Order of two Bloch levels at S in an orthorhombic lattice with space group Pccn

A particle in the infinite continuum has H = −∇² + V, with

V = −1.5 C₁ − 0.5 C₂ − 1.5 C₃ − 1.5 C₄
C₁ = sin x sin y
C₂ = cos 2x
C₃ = cos x cos y cos z
C₄ = sin 2x cos y sin z

The coordinates are the phases bᵢ·r of the cell's reciprocal basis, so ∇² = ∂x² + 1.5∂y² + 2∂z², with energies in units of ħ²b₁²/2m. Reciprocal vectors G = (h, j, l) have integer entries, and |G|² = h² + 1.5j² + 2l².

At Bloch vector k = (1/2, 1/2, 0), sector A is even under (x, y, z) → (x, −y + π, z + π), and odd under (−x + π, y, z + π). Sector B is even under (−x + π, y, z + π) and (x, −y + π, z + π). Bound their lowest levels, E_A and E_B, and Δ = E_B − E_A.

Bounds are rounded outwards (lower ones down, upper ones up), and each term in a sum's upper bound is rounded up. Percentages, and bounds on Δ for this V, come from the printed numbers.

Term by term V ≥ −(1.5×1 + 0.5×1 + 1.5×1 + 1.5×1) = −5, and subdividing the cell proves V ≥ v = −2.24.

Sector A has symmetrized waves of kinetic energy 0.625, 2.625, 2.625, …, of which 13 are needed.

function | kinetic energy t | mean square
f₁ = cos(x/2 + y/2) − sin(x/2 − y/2) | 0.625 | 1
f₂ = sin(3x/2 + y/2) + cos(3x/2 − y/2) | 2.625 | 1
f₃ = cos(x/2 + y/2) cos z + sin(x/2 − y/2) cos z | 2.625 | 1/2
f₄ = sin(x/2 + 3y/2) − cos(x/2 − 3y/2) | 3.625 | 1
f₅ = sin(3x/2 + y/2) sin z − cos(3x/2 − y/2) sin z | 4.625 | 1/2
f₆ = sin(3x/2 + y/2) cos z − cos(3x/2 − y/2) cos z | 4.625 | 1/2
f₇ = cos(3x/2 + 3y/2) + sin(3x/2 − 3y/2) | 5.625 | 1
f₈ = sin(x/2 + 3y/2) cos z + cos(x/2 − 3y/2) cos z | 5.625 | 1/2
f₉ = cos(5x/2 + y/2) − sin(5x/2 − y/2) | 6.625 | 1
f₁₀ = cos(3x/2 + 3y/2) cos z − sin(3x/2 − 3y/2) cos z | 7.625 | 1/2
f₁₁ = cos(3x/2 + 3y/2) sin z − sin(3x/2 − 3y/2) sin z | 7.625 | 1/2
f₁₂ = cos(5x/2 + y/2) sin z + sin(5x/2 − y/2) sin z | 8.625 | 1/2
f₁₃ = sin(5x/2 + 3y/2) sin z + cos(5x/2 − 3y/2) sin z | 11.625 | 1/2

C₁f₁ = −(1/4) f₁ + (1/4) f₂ − (1/4) f₄ − (1/4) f₇
C₂f₁ = (1/2) f₂ + (1/2) f₉
C₃f₁ = (1/4) f₃ − (1/4) f₆ + (1/4) f₈ + (1/4) f₁₀
C₄f₁ = (1/4) f₅ − (1/4) f₁₁ + (1/4) f₁₂ + (1/4) f₁₃
Vf₁ = 0.375 f₁ − 0.625 f₂ − 0.375 f₃ + 0.375 f₄ − 0.375 f₅ + 0.375 f₆ + 0.375 f₇ − 0.375 f₈ − 0.25 f₉ − 0.375 f₁₀ + 0.375 f₁₁ − 0.375 f₁₂ − 0.375 f₁₃

So f₁ has energy θ = 0.625 + 0.375 = 1, and squared couplings (after normalization) w₂ = 0.625² = 0.390625, w₃ = 0.375²/2 = 0.0703125, w₄ = 0.375² = 0.140625, w₅ = 0.375²/2 = 0.0703125, w₆ = 0.375²/2 = 0.0703125, w₇ = 0.375² = 0.140625, w₈ = 0.375²/2 = 0.0703125, w₉ = 0.25² = 0.0625, w₁₀ = 0.375²/2 = 0.0703125, w₁₁ = 0.375²/2 = 0.0703125, w₁₂ = 0.375²/2 = 0.0703125 and w₁₃ = 0.375²/2 = 0.0703125. W = V − v is nonnegative with mean 2.615 in f₁, so Cauchy–Schwarz gives W ≥ |Wf₁⟩⟨Wf₁|/⟨f₁, Wf₁⟩ (Aronszajn). This rank-one term lifts the lowest level of −∇² + v from −1.615 to at least E, for any E between that and the next level, 0.385, at which Σ w/(t + v − E) ≤ 2.615²/(E + 1.615) − 2.615. At E = 0.02 the left side is 0.4609375/0.365 + 0.140625/1.365 + 0.140625/2.365 + 0.2109375/3.365 + 0.0625/4.365 + 0.140625/5.365 + 0.0703125/6.365 + 0.0703125/9.365 ≤ 1.263 + 0.104 + 0.060 + 0.063 + 0.015 + 0.027 + 0.012 + 0.008 = 1.552 and the right is at least 1.567, so E_A ≥ 0.02. V averages 0 in f₂, so f₁ + u f₂ has energy (1 − 1.25 u + 2.625 u²)/(1 + u²), and u = 0.34 gives E_A ≤ 0.79.

Sector B starts at t = 0.625, 2.625, 2.625, …, of which 13 are needed.

function | t | mean square
g₁ = sin(x/2 + y/2) + cos(x/2 − y/2) | 0.625 | 1
g₂ = cos(3x/2 + y/2) − sin(3x/2 − y/2) | 2.625 | 1
g₃ = sin(x/2 + y/2) cos z − cos(x/2 − y/2) cos z | 2.625 | 1/2
g₄ = cos(x/2 + 3y/2) + sin(x/2 − 3y/2) | 3.625 | 1
g₅ = cos(3x/2 + y/2) cos z + sin(3x/2 − y/2) cos z | 4.625 | 1/2
g₆ = cos(3x/2 + y/2) sin z + sin(3x/2 − y/2) sin z | 4.625 | 1/2
g₇ = sin(3x/2 + 3y/2) − cos(3x/2 − 3y/2) | 5.625 | 1
g₈ = cos(x/2 + 3y/2) cos z − sin(x/2 − 3y/2) cos z | 5.625 | 1/2
g₉ = sin(5x/2 + y/2) + cos(5x/2 − y/2) | 6.625 | 1
g₁₀ = sin(3x/2 + 3y/2) sin z + cos(3x/2 − 3y/2) sin z | 7.625 | 1/2
g₁₁ = sin(3x/2 + 3y/2) cos z + cos(3x/2 − 3y/2) cos z | 7.625 | 1/2
g₁₂ = sin(5x/2 + y/2) sin z − cos(5x/2 − y/2) sin z | 8.625 | 1/2
g₁₃ = cos(5x/2 + 3y/2) sin z − sin(5x/2 − 3y/2) sin z | 11.625 | 1/2

C₁g₁ = (1/4) g₁ − (1/4) g₂ − (1/4) g₄ − (1/4) g₇
C₂g₁ = (1/2) g₂ + (1/2) g₉
C₃g₁ = −(1/4) g₃ + (1/4) g₅ + (1/4) g₈ + (1/4) g₁₁
C₄g₁ = (1/4) g₆ + (1/4) g₁₀ + (1/4) g₁₂ − (1/4) g₁₃
Vg₁ = −0.375 g₁ + 0.125 g₂ + 0.375 g₃ + 0.375 g₄ − 0.375 g₅ − 0.375 g₆ + 0.375 g₇ − 0.375 g₈ − 0.25 g₉ − 0.375 g₁₀ − 0.375 g₁₁ − 0.375 g₁₂ + 0.375 g₁₃

Here θ = 0.625 − 0.375 = 0.25, and w₂ = 0.125² = 0.015625, w₃ = 0.375²/2 = 0.0703125, w₄ = 0.375² = 0.140625, w₅ = 0.375²/2 = 0.0703125, w₆ = 0.375²/2 = 0.0703125, w₇ = 0.375² = 0.140625, w₈ = 0.375²/2 = 0.0703125, w₉ = 0.25² = 0.0625, w₁₀ = 0.375²/2 = 0.0703125, w₁₁ = 0.375²/2 = 0.0703125, w₁₂ = 0.375²/2 = 0.0703125 and w₁₃ = 0.375²/2 = 0.0703125. Now W has mean 1.865, and E = −0.11 lies between −1.615 and 0.385. The sum is 0.0859375/0.495 + 0.140625/1.495 + 0.140625/2.495 + 0.2109375/3.495 + 0.0625/4.495 + 0.140625/5.495 + 0.0703125/6.495 + 0.0703125/9.495 ≤ 0.174 + 0.095 + 0.057 + 0.061 + 0.014 + 0.026 + 0.011 + 0.008 = 0.446, against 1.865²/1.505 − 1.865 ≥ 0.446, so E_B ≥ −0.11. V averages 0 in g₄, so g₁ + u g₄ has energy (0.25 + 0.75 u + 3.625 u²)/(1 + u²), and u = −0.11 gives E_B ≤ 0.21.

So far −0.9 ≤ Δ ≤ 0.19, which leaves the order open. Now let P project on a sector's n functions of least kinetic energy, listed above or not. Ritz's upper bound ignores the rest. Schur's lower bound keeps the couplings to them, but lowers V to −2.24 among them. Aronszajn's lowers W = V + 2.24 ≥ 0 to WP(PWP)⁻¹PW, and also bounds the second level, which Temple's inequality needs.

sector | n | Ritz (upper) | Schur | Aronszajn | Temple | (upper − best lower)/splitting | time
A | 1 | 1.00 | −0.15 | 0.02 | no bound | 195% | 4 ms
A | 4 | 0.74 | 0.41 | 0.46 | −0.50 | 56% | 4 ms
A | 10 | 0.614 | 0.557 | 0.560 | 0.395 | 11% | 5 ms
A | 28 | 0.5760 | 0.5725 | 0.5727 | 0.5497 | 0.66% | 8 ms
A | 63 | 0.57322 | 0.57306 | 0.57306 | 0.57130 | 0.032% | 15 ms
A | 153 | 0.57308025 | 0.57307983 | 0.57307984 | 0.57307046 | 8.2×10⁻⁵% | 53 ms
B | 1 | 0.25 | −0.17 | −0.11 | −6.58 | 72% | 4 ms
B | 4 | 0.22 | −0.06 | −0.02 | −0.53 | 48% | 4 ms
B | 10 | 0.117 | 0.055 | 0.059 | −0.096 | 12% | 5 ms
B | 28 | 0.0722 | 0.0707 | 0.0708 | 0.0613 | 0.28% | 8 ms
B | 63 | 0.07107 | 0.07096 | 0.07096 | 0.06975 | 0.022% | 16 ms
B | 153 | 0.07097529 | 0.07097509 | 0.07097510 | 0.07097102 | 3.8×10⁻⁵% | 52 ms

Hence −0.50210515 ≤ Δ ≤ −0.50210455, and B is lower. Among all the levels at this k (uncertified), E_A is shared by bands 3 and 4 and E_B is shared by bands 1 and 2.

First-order perturbation theory gives Δ = −0.75. Second order gives 1 − 0.4609375/2 − 0.140625/3 − 0.140625/4 − 0.2109375/5 − 0.0625/6 − 0.140625/7 − 0.0703125/8 − 0.0703125/11 ≈ 0.5996 for A, which is provably too high, by about 5.3% of |Δ|. For B it gives 0.25 − 0.0859375/2 − 0.140625/3 − 0.140625/4 − 0.2109375/5 − 0.0625/6 − 0.140625/7 − 0.0703125/8 − 0.0703125/11 ≈ 0.0371, which is provably too low, by about 6.7% of |Δ|.

By Hellmann–Feynman, ⟨C⟩ is a level's slope in that term's amplitude. The means in the converged states are uncertified, and the last column is proved.

term | mean in f₁ | in state A | in g₁ | in state B | Δ without the term
C₁ | −1/4 | −0.01 | 1/4 | 0.34 | [−0.000001, 0.000001]
C₂ | 0 | 0.31 | 0 | −0.0007 | [−0.668, −0.667]
C₃ | 0 | 0.16 | 0 | 0.09 | [−0.560, −0.559]
C₄ | 0 | 0.06 | 0 | 0.05 | [−0.513, −0.512]